Contact forces on a line: energy bounds for AAAAABB with masses 1 : 4

Particles on a continuous line, at zero total momentum, have H = Σpᵢ²/2mᵢ − Σgᵢⱼ δ(xᵢ − xⱼ), with ħ = 1, masses m_A = 1 and m_B = 4, and couplings g_AA = 2, g_AB = 2 and g_BB = −1. Like particles are bosons. Bound the bottom E of the spectrum of AAAAABB, and test its stability.

Bounds given as decimals are rounded outwards (lower ones down, upper ones up), and decimal values of ε down. Percentages come from the printed numbers.

Pairs. If the kinetic energy is shared out as Σaᵢⱼpᵢⱼ², with pᵢⱼ conjugate to xᵢ − xⱼ, each attractive pair contributes at least −g²/4a. With μ the reduced mass, the naive a = 1/(12μ) drops the pairs' overall motion, and Hall and Post's a = (mᵢ + mⱼ)/(2μΣm) does not. Their optimized version also mixes spectators' momenta into each pᵢⱼ (particles are numbered alphabetically). Percentages are gaps to the best upper bound, relative to its size.
The attractive pairs AA and AB get a = (1/6, 5/48) and E ≥ 10 × (−6) + 10 × (−48/5) = −156 (142%), or a = (2/13, 25/104) and E ≥ 10 × (−13/2) + 10 × (−104/25) = −533/5 (65%). With p₁₂ = (p₁ − p₂)/2 and p₁₆ = (p₁ − p₆)/2 − (3/16)(p₂ + p₃ + p₄ + p₅) − (5/32)p₇, the shares can be a = (0.24113, 0.21007), rounded down, and E ≥ −89.08 (38%).

Orderings. Cut space into the orderings of the particles, and split each contact's g into shares y and y′ for the two orderings that meet there. In one ordering, give the particles numbers u that step up by y from left to right. Completing the squares |∂ᵢΨ + 2mᵢuᵢΨ|², with Σmu shifted to 0, absorbs those shares and leaves the energy ε = −2[Σmu² − (Σmu)²/Σm], so E ≥ min ε. One choice is y = g/2. Another is Barta's, 2mᵢuᵢ = −∂ᵢ ln ψ for ψ = exp(−Σκᵢⱼ|xᵢ − xⱼ|) with κ = μg, and then ε is ψ's local energy. Mirror images are counted together.
Here κ = 1 (AA), 8/5 (AB) and −2 (BB).
ordering | ε for y = g/2 | 2mu from ψ | its ε
AAAAABB | −878/13 | −36/5, −26/5, −16/5, −6/5, 4/5, 10, 6 | −313/5
AAAABAB | −1220/13 | −36/5, −26/5, −16/5, −6/5, 34/5, 4, 6 | −1589/25
AAAABBA | −548/13 | −36/5, −26/5, −16/5, −6/5, 34/5, 14/5, 36/5 | −1949/25
AAABAAB | −1268/13 | −36/5, −26/5, −16/5, 18/5, 2, 4, 6 | −1517/25
AAABABA | −968/13 | −36/5, −26/5, −16/5, 18/5, 2, 14/5, 36/5 | −1877/25
AAABBAA | −383/13 | −36/5, −26/5, −16/5, 18/5, −2/5, 26/5, 36/5 | −2141/25
AABAAAB | −1436/13 | −36/5, −26/5, 2/5, 0, 2, 4, 6 | −1349/25
AABAABA | −1100/13 | −36/5, −26/5, 2/5, 0, 2, 14/5, 36/5 | −1709/25
AABABAA | −68 | −36/5, −26/5, 2/5, 0, −2/5, 26/5, 36/5 | −1973/25
ABAAAAB | −1724/13 | −36/5, −14/5, −2, 0, 2, 4, 6 | −217/5
ABAAABA | −104 | −36/5, −14/5, −2, 0, 2, 14/5, 36/5 | −289/5
BAAAAAB | −164 | −6, −4, −2, 0, 2, 4, 6 | −29
Halving is limited by BAAAAAB, where u = (0, 1, 2, 3, 4, 5, 6) and E ≥ −2[199 − 39²/13] = −164 (154%). Barta's choice is limited by AAABBAA, and gives E ≥ −2141/25 (33%).

Best shares. Maximizing min ε, with y + y′ ≥ g at each contact, is a convex problem, whose solution is rounded here. The last column compares its multipliers with the orderings' probabilities in the best one-term trial state, each rounded so that they add up to 1.
ordering | y | ε | probability
AAAAABB | 1, 1, 1, 1, 0.94, −0.5 | −65.53 | 0.054 / 0.053
AAAABAB | 1, 1, 1, 1.24, 1.06, −0.52 | −65.43 | 0.071 / 0.070
AAAABBA | 1, 1, 1, 1.36, −0.5, 2.52 | −65.54 | 0.112 / 0.096
AAABAAB | 1, 1, 1.58, 0.76, 1, −0.43 | −65.44 | 0.078 / 0.084
AAABABA | 1, 1, 1.65, 0.64, −0.14, 2.43 | −65.26 | 0.133 / 0.117
AAABBAA | 1, 1, 1.76, −0.5, 2.14, 1 | −65.49 | 0.150 / 0.126
AABAAAB | 1, 1.94, 0.42, 1, 1, −0.38 | −65.46 | 0.073 / 0.090
AABAABA | 1, 1.99, 0.35, 1, −0.05, 2.38 | −65.48 | 0.130 / 0.125
AABABAA | 1, 2.05, 0.24, 0.24, 2.05, 1 | −65.20 | 0.078 / 0.068
ABAAAAB | 2.32, 0.06, 1, 1, 1, −0.35 | −65.47 | 0.055 / 0.083
ABAAABA | 2.35, 0.01, 1, 1, 0.01, 2.35 | −65.48 | 0.052 / 0.058
BAAAAAB | −0.32, 1, 1, 1, 1, −0.32 | −65.16 | 0.014 / 0.030
So E ≥ −65.54, and with six decimals in y, E ≥ −65.43 (1.5%, 0.1 s).

Upper bounds. The state exp(−Σ c × gap between neighbours) is continuous if each rate c depends only on the two groups that the gap separates, and an ordering then has weight Π1/c, as does its mirror image.
Barta's ψ has c = 36/5 (A|AAAABB), 6 (B|AAAAAB), 62/5 (AA|AAABB), 10 (AB|AAAAB), 16 (BB|AAAAA), 78/5 (AAA|AABB), 12 (AAB|AAAB) and 84/5 (ABB|AAAA), and the weighted mean of its ε gives E ≤ −59.62. Rates (6.8, 9.4, 12, 13, 17, 15, 14, 17) give −63.63, and a sum of six such terms gives −64.46 (3.7 s).

Result. The same method bounds the fragments, whose energies are the break-up thresholds. For the whole cluster, −65.43 ≤ E ≤ −64.46. The thresholds obey E(AAAAAB) ≥ −42.11, E(AAAABB) ≥ −40.63, E(AAAAB) + E(AB) ≥ −26.47 and E(AAABB) + E(AA) ≥ −23.72, and the rest are no lower than the last, so AAAAABB is stable by at least 22.